Temple's bound with a proved gap for a 16-site piece of the square lattice in the Hubbard model

The sites, with one orbital each, lie on a square grid:

             1   2
 3   4   5   6   7   8   9  10
11  12  13      14      15  16

The 19 nearest-neighbour bonds are 1–2, 3–4–…–10, 11–12–13, 15–16, 1–6, 2–7, 3–11, 4–12, 5–13, 7–14, 9–15 and 10–16. The Hamiltonian is H = −Σ tᵢⱼhᵢⱼ + U Σ nᵢ↑nᵢ↓, where hᵢⱼ = Σσ (c†ᵢσ cⱼσ + h.c.) hops along a bond. The hopping tᵢⱼ is 0.3 on the diagonals 1–5, 1–7, 2–6, 2–8, 3–12, 4–11, 4–13, 5–12, 6–13, 6–14, 8–14, 8–15, 9–16 and 10–15, and 1 on the other bonds, with U = 2.

With four electrons and total spin 0, this finite lattice model has 5,440 multiplets, with energies E₀ ≤ E₁ ≤ …. We bound E₀ from both sides, using only products of the Hamiltonian with vectors.

Bounds are rounded outwards: lower ones (including Temple's ρ) down, and upper ones (the mean energies) up. Differences and percentages come from the printed numbers.

Temple's inequality says that a state with mean energy m and variance σ² gives E₀ ≥ m − σ²/(ρ − m), provided that m < ρ ≤ E₁. It follows from ⟨(H − E₀)(H − ρ)⟩ ≥ 0. A Ritz value for E₁ is an upper bound, so it can't serve as ρ. But the repulsion is positive, so no level Eⱼ falls as U grows, and at U = 0 all are known. The one-electron levels are −3.1323, −2.7097, −2.3670, −1.2426, −0.7208, −0.2203, −0.0381, 0.3000 (twice), 0.7536, 0.9334, 1.1427, 1.1956, 1.7533, 1.9490 and 2.1032. Listing their occupations from the lowest up, the free singlets begin:

level | occupations | energy
E₀ | 22 | −11.6840
E₁ | 211 | −11.3413
E₂ | 202 | −10.9986
E₃ | 121 | −10.9187
E₄ | 112 | −10.5760
E₅ | 2101 | −10.2169

The free E₁ gives ρ = −11.342, but at U = 2 the best trial state has m = −11.2401633, which is above it. So start from E₂ ≥ −10.999 and raise U in steps, with the start and the steps planned from the numerical low spectrum up to the final U. Eⱼ ≥ x means that at most j levels lie below x, so finding i of them in a window under x leaves at most j − i below the window, there and at all larger U. Residuals verify each value to 10⁻⁴ (0.02 s in all, without the planning).

U | known | eigenvalues found below that | conclusion
1.2 | E₂ ≥ −10.999 | −11.0050 | E₁ ≥ −11.006

So ρ = −11.006 is valid at U = 2. The trial states are Lanczos vectors grown from the free ground singlet, which has Σ⟨nᵢ↑nᵢ↓⟩ = 0.00966 + 0.01355 + 0.01051 + 0.04693 + 0.02838 + 0.02806 + 0.05217 + 0.01757 + 0.01163 + 0.00261 + 0.01045 + 0.04501 + 0.01576 + 0.00325 + 0.00459 + 0.00208 = 0.30221, and so m ≈ −11.6840 + 2×0.30221. The tridiagonal matrix begins with −11.08, −2.74, −4.18, 1.55, −2.01 on its diagonal and 1.00, 2.53, 5.12, 6.54 beside it. Lehmann's bound is Temple's for the vector of the same Krylov space that makes it highest. Widths are shares of the 0.161 that m gains in all.

Lanczos steps | m ≥ E₀ | σ² | ρ − m | Temple | width | Lehmann | width
0 | −11.0794 | 0.998 | 0.0734 | −24.7 | 8460% | −24.7 | 8460%
1 | −11.197 | 0.0883 | 0.191 | −11.66 | 288% | −11.63 | 269%
2 | −11.211 | 0.0583 | 0.205 | −11.50 | 180% | −11.38 | 105%
3 | −11.218 | 0.0334 | 0.212 | −11.38 | 101% | −11.297 | 49%
4 | −11.226 | 0.0347 | 0.220 | −11.39 | 102% | −11.275 | 30%
6 | −11.2359 | 0.0123 | 0.2299 | −11.290 | 34% | −11.254 | 11%
8 | −11.2386 | 0.00320 | 0.2326 | −11.253 | 8.9% | −11.2442 | 3.5%
10 | −11.23959 | 0.00149 | 0.23359 | −11.2460 | 4.0% | −11.2417 | 1.3%
12 | −11.239947 | 0.000574 | 0.233947 | −11.2425 | 1.6% | −11.24070 | 0.47%
15 | −11.240138 | 0.000104 | 0.234138 | −11.24059 | 0.28% | −11.24031 | 0.11%
20 | −11.2401633 | 0.0000014 | 0.2341633 | −11.240170 | 0.0042% | −11.240167 | 0.0023%

Taking E₀ ≈ −11.2401633, after four steps the upper bound is off by 0.014 and Temple's by 0.15. The inequality allows the admixed states to sit at ρ, 0.234 above E₀, while their typical excitation energy σ²/(m − E₀) is 0.0347/0.014 ≈ 2.5. The numerical E₁ ≈ −10.830 in place of ρ would narrow Temple's last bracket by a factor of 1.75. Temple's last bound is −11.240170, and Lehmann's best gives −11.240167 ≤ E₀ ≤ −11.2401633. This singlet is nondegenerate, with the next at least 0.2341633 higher.